Covering a molecule with small reduced density matrices: the valence electrons of the singlet [N]Cl with its N–Cl bond stretched to 3.25 Å

The singlet ClN (SMILES [N]Cl), with its N–Cl bond stretched from 1.54 to 3.25 Å. It lies along z. We keep 12 electrons in 8 atom-centred combinations of RHF/cc-pVTZ orbitals, and freeze the other 12. They are 1 = s(N), 2 = s(Cl), 3 = px(N), 4 = py(Cl), 5 = px(Cl), 6 = p(N→Cl), 7 = p(Cl→N), 8 = py(N).

H = Σ h_pq E_pq + ½ Σ (pq|rs)(E_pq E_rs − δ_qr E_ps), where E_pq = a_p†a_q + b_p†b_q, and a and b annihilate up and down electrons. Our bounds are for this finite model, defined by these rounded integrals, with h_pq = h_qp, (pq|rs) = (qp|rs) = (rs|pq) and all others zero. Repulsion integrals under 2 were replaced by their mean field. All energies are in millihartree.
h11 = −4590, h22 = −4826, h33 = −4107, h44 = −4124, h55 = −4126, h66 = −4131, h77 = −4155, h88 = −4125, h12 = 4, h16 = −159, h17 = 6, h26 = 9, h27 = −149, h35 = −4, h48 = 2, h67 = 67
(11|11) = 705, (11|22) = 158, (11|33) = 685, (11|44) = 158, (11|55) = 158, (11|66) = 669, (11|77) = 177, (11|88) = 689, (22|22) = 581, (22|33) = 158, (22|44) = 527, (22|55) = 528, (22|66) = 168, (22|77) = 513, (22|88) = 158, (33|33) = 715, (33|44) = 157, (33|55) = 158, (33|66) = 632, (33|77) = 176, (33|88) = 650, (44|44) = 524, (44|55) = 467, (44|66) = 167, (44|77) = 457, (44|88) = 158, (55|55) = 525, (55|66) = 166, (55|77) = 457, (55|88) = 157, (66|66) = 690, (66|77) = 189, (66|88) = 637, (77|77) = 507, (77|88) = 176, (88|88) = 728
(13|13) = 141, (16|16) = 135, (18|18) = 140, (24|24) = 114, (25|25) = 114, (27|27) = 107, (36|36) = 35, (38|38) = 37, (45|45) = 29, (47|47) = 28, (57|57) = 28, (67|67) = 3, (68|68) = 36
(11|12) = −2, (11|16) = −11, (11|26) = −4, (11|27) = 24, (11|48) = −2, (11|67) = −16, (22|16) = 19, (22|17) = −4, (22|27) = −11, (22|67) = −8, (33|12) = −2, (33|26) = −4, (33|27) = 24, (33|48) = −2, (33|67) = −15, (44|16) = 19, (44|17) = −3, (44|27) = 2, (44|67) = −6, (55|16) = 19, (55|17) = −3, (55|67) = −6, (66|12) = −2, (66|16) = 12, (66|26) = −4, (66|27) = 28, (66|67) = −15, (77|16) = 24, (77|17) = −3, (77|27) = 16, (77|67) = −4, (88|12) = −2, (88|17) = −2, (88|26) = −4, (88|27) = 24, (88|48) = −2, (88|67) = −15
(13|25) = 3, (13|36) = 4, (13|57) = 2, (16|17) = −5, (16|27) = 6, (16|67) = 3, (18|24) = 3, (18|47) = 2, (18|68) = 4, (24|47) = 4, (25|57) = 4, (26|27) = −4, (27|67) = 4, (36|37) = −2

We want to raise a lower bound on the energy E of the lowest singlet by treating small clusters of orbitals exactly. Which clusters should they be, and how much does it matter that they agree where they overlap? The variational 2-RDM (two-electron reduced density matrix) lower bound, or bootstrap, is a semidefinite program. Its unknowns are the one- and two-body moments (expectation values), and it minimizes ⟨H⟩ under conditions that the true state meets. The moments that it finds, the minimizer, need not be those of any state. They can be taken real, and averaged over spin rotations and the changes of orbitals' signs that leave H unchanged. We start with the sum rules ⟨N⟩ = 12, ⟨E_pq N⟩ = 12⟨E_pq⟩ and ⟨S²⟩ = 0, and with ⟨O†O⟩ ≥ 0 for every O that removes two electrons (the P condition), adds two (Q) or moves one (G). At each step we try several further conditions, and keep the cheapest that gains at least nine tenths as much as the best.

For orbital 1, say, α1 = a1†a1, β1 = b1†b1, α1′ = 1 − α1, n1 = E11, m1 = 2 − n1, q1 = n1 − 1, S1 is its spin, and z1 and s1 project on zero and single occupation. A configuration lists the number of electrons in each orbital. The upper bound comes from a trial state, here the lowest singlet eigenvector, at −29989.204. Its main configurations, with their weights rounded down, are 22222110 50.6%, 22022112 44.5%, 22022022 1.2%, 22222020 1.2%, 22222200 0.45%, 22212021 0.45%. Numbers are computed in floating point unless they are called proved. Proved bounds are rounded outwards. Unproved energies and gains can be off by 1 in their last digit, as we round them so that they add up. Working uses the printed numbers, an expectation value given without working uses the unrounded moments, and a 0 may be a small number rounded.

Step 1. P, Q and G give −29991.630, which leaves a gap of 2.426. We show a few of the moments, rounded, in units of 10⁻⁴. We mostly pick ones that differ a lot from the trial state's, or that a test below depends on.
moment | meaning | trial state | minimizer
s6 | p(N→Cl) singly occupied | 9551 | 7458
s8 | py(N) singly occupied | 68 | 532
S4·S8 | spin correlation of py(Cl) and py(N) | −51 | −141
S6·S8 | spin correlation of p(N→Cl) and py(N) | 0 | 694
S7·S8 | spin correlation of p(Cl→N) and py(N) | 0 | −1023
E81² | a pair from s(N) to py(N) | −74 | −329
E86² | a pair from p(N→Cl) to py(N) | −8 | −1151
Against the trial state, the minimizer changes the terms of H that move no electrons by −1.24. Among the others, it saves most on moving a pair from p(N→Cl) to py(N) (−4.11), then a pair from s(N) to py(N) (−3.57), then a pair from px(N) to p(N→Cl) (−3.00).

Erdahl's T1 condition is ⟨O†O + OO†⟩ ≥ 0 for any sum O of products of three annihilators. The three-body terms cancel. T2 is like T1, but for products of a creator followed by two annihilators. The negative eigenvalues of the whole T1 matrix, over spin orbitals, add up to −6842 in those units, with most weight on products of the orbitals 368 (28%), 677 (14%), 338 (14%) and 388 (8%). Those of T2 add up to −35558, led by 7†38 (9%), 3†67 (7%), 6†38 (7%) and 8†78 (6%).

To find the numbered tests, we scan thousands of simple inequalities at the minimizer, and pick a few that it breaks, favouring short ones with a large estimated gain.

(1) The spin of py(N) can't pair fully with py(Cl) and p(Cl→N) at once. They have spin j ≤ 1, and its product with a spin ½ is at least −(j + 1)/2. So S8·(S4 + S7) ≥ −s8.
⟨s8 + S4·S8 + S7·S8⟩ = 532 + (−141) + (−1023) = −632, which is impossible. The trial state gives 16.9.

(2) The spin of p(N→Cl) can couple to py(N) only while that holds one electron, and S6·S8 is −¾ in a singlet and ¼ in a triplet. So S6·S8 ≤ ¼ s8.
⟨¼ s8 − S6·S8⟩ = ¼(532) − 694 = −561, which is impossible. The trial state gives 16.9.

We can ask that a few orbitals have a positive reduced density matrix, with only the electron numbers and spins that the other orbitals can complete. Its higher moments are new unknowns, shared with any other condition on those orbitals.
A condition's cost is its number of Lagrange multipliers: one for an equation or inequality, and r(r + 1)/2 for each spin block with r rows, which makes 6304 for P, Q and G. Its least eigenvalue is that of its matrix at the current minimizer, in the moments' units, with a row for each distinct product of operators. Its gain is the rise in the bound when we add it and solve again. A density matrix has a row for each allowed state. Higher moments are chosen to make the least eigenvalue as large as possible, even where kept conditions share them.
We rank the small sets of orbitals by an estimate of their gain, and try the leading ones and a few others. Once we have kept two sets of four orbitals, we rank only sets of three, and try a set of four only if a test points to it or it was a runner-up in the last step.
condition | cost | least eigenvalue | gain
density matrix of {6,8} | 15 | −280 | 0.073
density matrix of {1,5,6} | 91 | −0.47 | 0.022
density matrix of {3,6,7} | 91 | −103 | 1.100
density matrix of {3,6,8} | 91 | −91 | 0.154
density matrix of {4,7,8} | 91 | −52 | 0.211
density matrix of {6,7,8} | 91 | −85 | 1.006
density matrix of {3,5,6,7} | 507 | −50 | 1.135
density matrix of {3,6,7,8} | 507 | −61 | 1.914
We keep the density matrix of {3,6,7,8}, and the gap falls to 0.512.

T2′ extends T2 by letting each of its two squares add its own single annihilators, on any of the same orbitals, to O. Braces limit O to some orbitals. Doublet or quartet limits O to that spin. An independent density matrix keeps its higher moments to itself, which matters only if it has two or more orbitals in common with another.
How much of that density matrix was needed? Each of these follows from it, and is tried in its place.
condition | cost | least eigenvalue | gain | part of its gain
T1 on {3,6,7,8} | 220 | −899 | 1.185 | 62%
quartet T2 on {3,6,7,8} | 300 | −843 | 1.187 | 62%
density matrices of {3,6,7}, {3,6,8}, {3,7,8} and {6,7,8} | 364 | −104 | 1.606 | 84%
independent density matrices of {3,6,7}, {3,6,8}, {3,7,8} and {6,7,8} | 364 | – | 1.479 | 77%
T2′ on {3,6,7,8} | 2928 | −1508 | 1.572 | 82%
T1 on {3,6,7,8} plus T2′ on {3,6,7,8} | 3148 | – | 1.577 | 82%

Step 2.
moment | meaning | trial state | minimizer
q7 | excess electrons in p(Cl→N) | 273 | 437
s8 | py(N) singly occupied | 68 | 430
z1 | s(N) empty | 5 | 14
S7·S8 | spin correlation of p(Cl→N) and py(N) | 0 | −163
E81² | a pair from s(N) to py(N) | −74 | −190

(3) This tests the amplitude for moving an electron from p(N→Cl) to p(Cl→N) with the T2 operators u = b1†a1a7, v = b1†a1a6 and w = b1†a6a7, writing (u,v) for ⟨u†v + vu†⟩.
(u,u) = ⟨α1β1′α7 + α1′β1α7′⟩ = ⟨½ m1 − z1 + ⅔ S1·S7⟩ = ½(48) − 14 + ⅔(−12) = 2
(v,v) = ⟨α1β1′α6 + α1′β1α6′⟩ = ⟨½ m1 − z1 + ⅔ S1·S6⟩ = ½(48) − 14 + ⅔(−5) ≈ 6.7
(w,w) = ⟨β1′α6α7 + β1α6′α7′⟩ = ⟨¼ − ¼ q6 − ¼ q7 + ¼ m1q6 + ¼ m1q7 + ¼ q6q7 + ⅓ S1·S6 + ⅓ S1·S7 + ⅓ S6·S7⟩ = 2500 − ¼(−40) − ¼(437) + ¼(40) + ¼(28) + ¼(−364) + ⅓(−5) + ⅓(−12) + ⅓(−6829) ≈ 45
(u,v) = ⟨−a7†a6α1′ + a7†a6β1′⟩ = ⟨⅙ E76m1 − ⅓ E71E16⟩ = ⅙(−11) − ⅓(8) = −4.5
(u,w) = ⟨−a6†a1 + a6†a1β1′ + a6†a1α7⟩ = ⟨−⅓ E61 + ½ E61m1 + ⅙ E61q7 − ⅙ E71E67⟩ = −⅓(341) + ½(8) + ⅙(−59) − ⅙(−707) ≈ −1.7
(v,w) = ⟨a7†a1 − a7†a1β1′ − a7†a1α6⟩ = ⟨⅓ E71 − ½ E71m1 − ⅙ E71q6 + ⅙ E61E76⟩ = ⅓(170) − ½(16) − ⅙(−37) + ⅙(−397) ≈ −11.3
For O = 5u + 4v + w, (O,O) = 25(2) + 16(6.7) + 45 + 40(−4.5) + 10(−1.7) + 8(−11.3) ≈ −85, which is impossible. The trial state gives 8.8.

condition | cost | least eigenvalue | gain if independent | gain
density matrix of {1,4,6} | 91 | −0.46 | – | 0.031
density matrix of {1,4,8} | 91 | −0.03 | – | 0.000
density matrix of {1,5,6} | 91 | −0.36 | – | 0.021
density matrix of {1,6,7} | 91 | −0.71 | 0.042 | 0.042
density matrix of {1,3,5,6} | 507 | −0.41 | 0.059 | 0.060
density matrix of {1,4,6,7} | 507 | −0.46 | 0.087 | 0.087
We keep the density matrix of {1,4,6,7}, and the gap falls to 0.425.

Step 3.
moment | meaning | trial state | minimizer
q8 | excess electrons in py(N) | −603 | −859
s8 | py(N) singly occupied | 68 | 255
z1 | s(N) empty | 5 | 11
m5q7 | holes in px(Cl) times excess electrons in p(Cl→N) | 20 | 78
E81² | a pair from s(N) to py(N) | −74 | −154

The negative eigenvalues of T1 add up to −154, led by 388 (42%), 668 (15%), 338 (14%) and 348 (11%). Those of T2 add up to −1030, led by 4†67 (6%), 7†46 (6%), 4†38 (5%) and 8†67 (5%).

(4) This tests the amplitude for moving an electron from s(N) to p(Cl→N) with the T2 operators u = b1†a1a5, v = b1†a5a7 and w = b1†a5a6.
(u,u) = ⟨α1β1′α5 + α1′β1α5′⟩ = ⟨½ m1 − z1 + ⅔ S1·S5⟩ = ½(43) − 11 + ⅔(−5) ≈ 7.2
(v,v) = ⟨β1′α5α7 + β1α5′α7′⟩ = ⟨¼ m1 + ¼ m5 − ¼ m1m5 + ¼ m1q7 − ¼ m5q7 + ⅓ S1·S5 + ⅓ S1·S7 + ⅓ S5·S7⟩ = ¼(43) + ¼(79) − ¼(17) + ¼(28) − ¼(78) + ⅓(−5) + ⅓(−11) + ⅓(0) ≈ 8.4
(w,w) = ⟨β1′α5α6 + β1α5′α6′⟩ = ⟨¼ m1 + ¼ m5 − ¼ m1m5 + ¼ m1q6 − ¼ m5q6 + ⅓ S1·S5 + ⅓ S1·S6 + ⅓ S5·S6⟩ = ¼(43) + ¼(79) − ¼(17) + ¼(37) − ¼(8) + ⅓(−5) + ⅓(−4) + ⅓(3) = 31.5
(u,v) = ⟨−a7†a1β1′ + a7†a1α5′⟩ = ⟨−½ E71m1 + ⅙ E71m5 + ⅙ E75E51⟩ = −½(16) + ⅙(0) + ⅙(3) = −7.5
(u,w) = ⟨−a6†a1β1′ + a6†a1α5′⟩ = ⟨−½ E61m1 + ⅙ E61m5 + ⅙ E65E51⟩ = −½(8) + ⅙(3) + ⅙(−20) ≈ −6.8
(v,w) = ⟨a7†a6β1′ − a7†a6α5′⟩ = ⟨⅓ E76m1 − ⅙ E76m5 − ⅙ E71E16 − ⅙ E75E56⟩ = ⅓(−8) − ⅙(11) − ⅙(8) − ⅙(7) = −7
For O = 3u + 3v + w, (O,O) = 9(7.2) + 9(8.4) + 31.5 + 18(−7.5) + 6(−6.8) + 6(−7) ≈ −46, which is impossible. The trial state gives 19.5.

condition | cost | least eigenvalue | gain if independent | gain
density matrix of {1,2,7} | 91 | −0.01 | 0.002 | 0.002
density matrix of {1,5,6} | 91 | −0.42 | 0.050 | 0.051
density matrix of {1,5,7} | 91 | −0.29 | 0.074 | 0.075
density matrix of {1,3,5,6} | 507 | −0.39 | 0.089 | 0.094
density matrix of {1,5,6,7} | 507 | −0.24 | 0.101 | 0.102
The last addition has raised the gain of the density matrix of {1,5,6} from 0.021 to 0.051. We keep the density matrix of {1,5,6,7}, and the gap falls to 0.323.

Step 4.
moment | meaning | trial state | minimizer
q3 | excess electrons in px(N) | 644 | 1020
q8 | excess electrons in py(N) | −603 | −1018
s8 | py(N) singly occupied | 68 | 247
E81² | a pair from s(N) to py(N) | −74 | −196
E84q3 | an electron from py(Cl) to py(N), times excess electrons in px(N) | 296 | 515
Against the trial state, the minimizer changes the terms of H that move no electrons by +0.20. Among the others, it saves most on moving a pair from s(N) to py(N) (−1.71), then a pair from px(N) to p(N→Cl) (−0.59).

(5) This tests the amplitude for moving an electron from py(Cl) to py(N) with the T1 operators u = a3a8b8, v = a3a4b8 and w = a3b4a8.
(u,u) = ⟨α3α8β8 + α3′α8′β8′⟩ = ⟨½ − ½ s8 + ½ q3q8⟩ = 6
(v,v) = ⟨α3α4β8 + α3′α4′β8′⟩ = ⟨¼ + ¼ q3 + ¼ q8 − ¼ q3m4 + ¼ q3q8 − ¼ m4q8 + ⅓ S3·S4 − ⅓ S3·S8 − ⅓ S4·S8⟩ = 89
(w,w) = ⟨α3β4α8 + α3′β4′α8′⟩ = ⟨¼ + ¼ q3 + ¼ q8 − ¼ q3m4 + ¼ q3q8 − ¼ m4q8 − ⅓ S3·S4 + ⅓ S3·S8 − ⅓ S4·S8⟩ = 96
(u,v) = ⟨−a8†a4 + a8†a4α3 + a8†a4β8⟩ = ⟨−⅓ E84 + ½ E84n8 + ⅙ E84q3 − ⅙ E34E83⟩ = 48
(u,w) = ⟨b8†b4 − b8†b4α3 − b8†b4α8⟩ = ⟨⅙ E84 − ½ E84n8 − ⅓ E84q3 − ⅙ E34E83⟩ = −47
(v,w) = ⟨−a4†b8†b4a8⟩ = ⟨⅔ S4·S8⟩ = −67
For O = 4u − v + w, (O,O) = 16(6) + 89 + 96 − 8(48) + 8(−47) − 2(−67) = −345, which is impossible. The trial state gives 354.

condition | cost | least eigenvalue | gain if independent | gain
density matrix of {1,2,7} | 91 | −0.02 | 0.002 | 0.002
density matrix of {3,4,8} | 91 | −2.2 | 0.010 | 0.016
density matrix of {4,6,8} | 91 | −4.6 | 0.000 | 0.015
density matrix of {5,7,8} | 91 | 0 | 0.000 | 0.000
density matrix of {1,3,5,6} | 507 | −0.30 | 0.022 | 0.036
We keep the density matrix of {1,3,5,6}, and the gap falls to 0.287.

Step 5.
moment | meaning | trial state | minimizer
q8 | excess electrons in py(N) | −603 | −849
s8 | py(N) singly occupied | 68 | 273
S7·S8 | spin correlation of p(Cl→N) and py(N) | 0 | −97
E63² | a pair from px(N) to p(N→Cl) | −68 | −254
E81² | a pair from s(N) to py(N) | −74 | −149

The negative eigenvalues of T1 add up to −117, led by 388 (52%), 348 (19%), 338 (9%) and 668 (8%). Those of T2 add up to −791, led by 4†67 (11%), 8†67 (10%), 6†36 (4%) and 4†38 (4%).

condition | cost | least eigenvalue | gain if independent | gain
density matrix of {1,2,7} | 91 | −0.01 | 0.003 | 0.003
density matrix of {1,2,8} | 91 | 0.01 | – | 0.000
density matrix of {3,4,8} | 91 | −2.1 | 0.012 | 0.020
density matrix of {3,5,8} | 91 | −0.67 | 0.001 | 0.001
density matrix of {4,6,8} | 91 | −4.6 | 0.001 | 0.020
We keep the density matrix of {3,4,8}, and the gap falls to 0.267.

These five additions cost 2119. Leaving out each addition in turn would lose 1.815, 0.105, 0.043, 0.040 and 0.020. For comparison, P, Q and G would leave 1.035 with all of T1 at a cost of 15792, or 0.061 with all of T2′ at a cost of 164856.

For the conditions that we kept, the Lagrange multipliers write H as a constant plus terms with nonnegative expectation values (a sum-of-squares certificate, too long to print). Rounding them and the trial state, checking in exact arithmetic and rounding the result outwards proves −29989.472 ≤ E ≤ −29989.204.
Evaluating the certificate in the trial state shows where the remaining gap is, rounded so as to add up: 0.069 in Q, 0.099 in G, 0.045 in the density matrix of {3,6,7,8}, 0.017 in the density matrix of {1,4,6,7}, 0.014 in the density matrix of {1,5,6,7}, 0.014 in the density matrix of {1,3,5,6} and 0.009 in the density matrix of {3,4,8}. The other condition has under 0.001.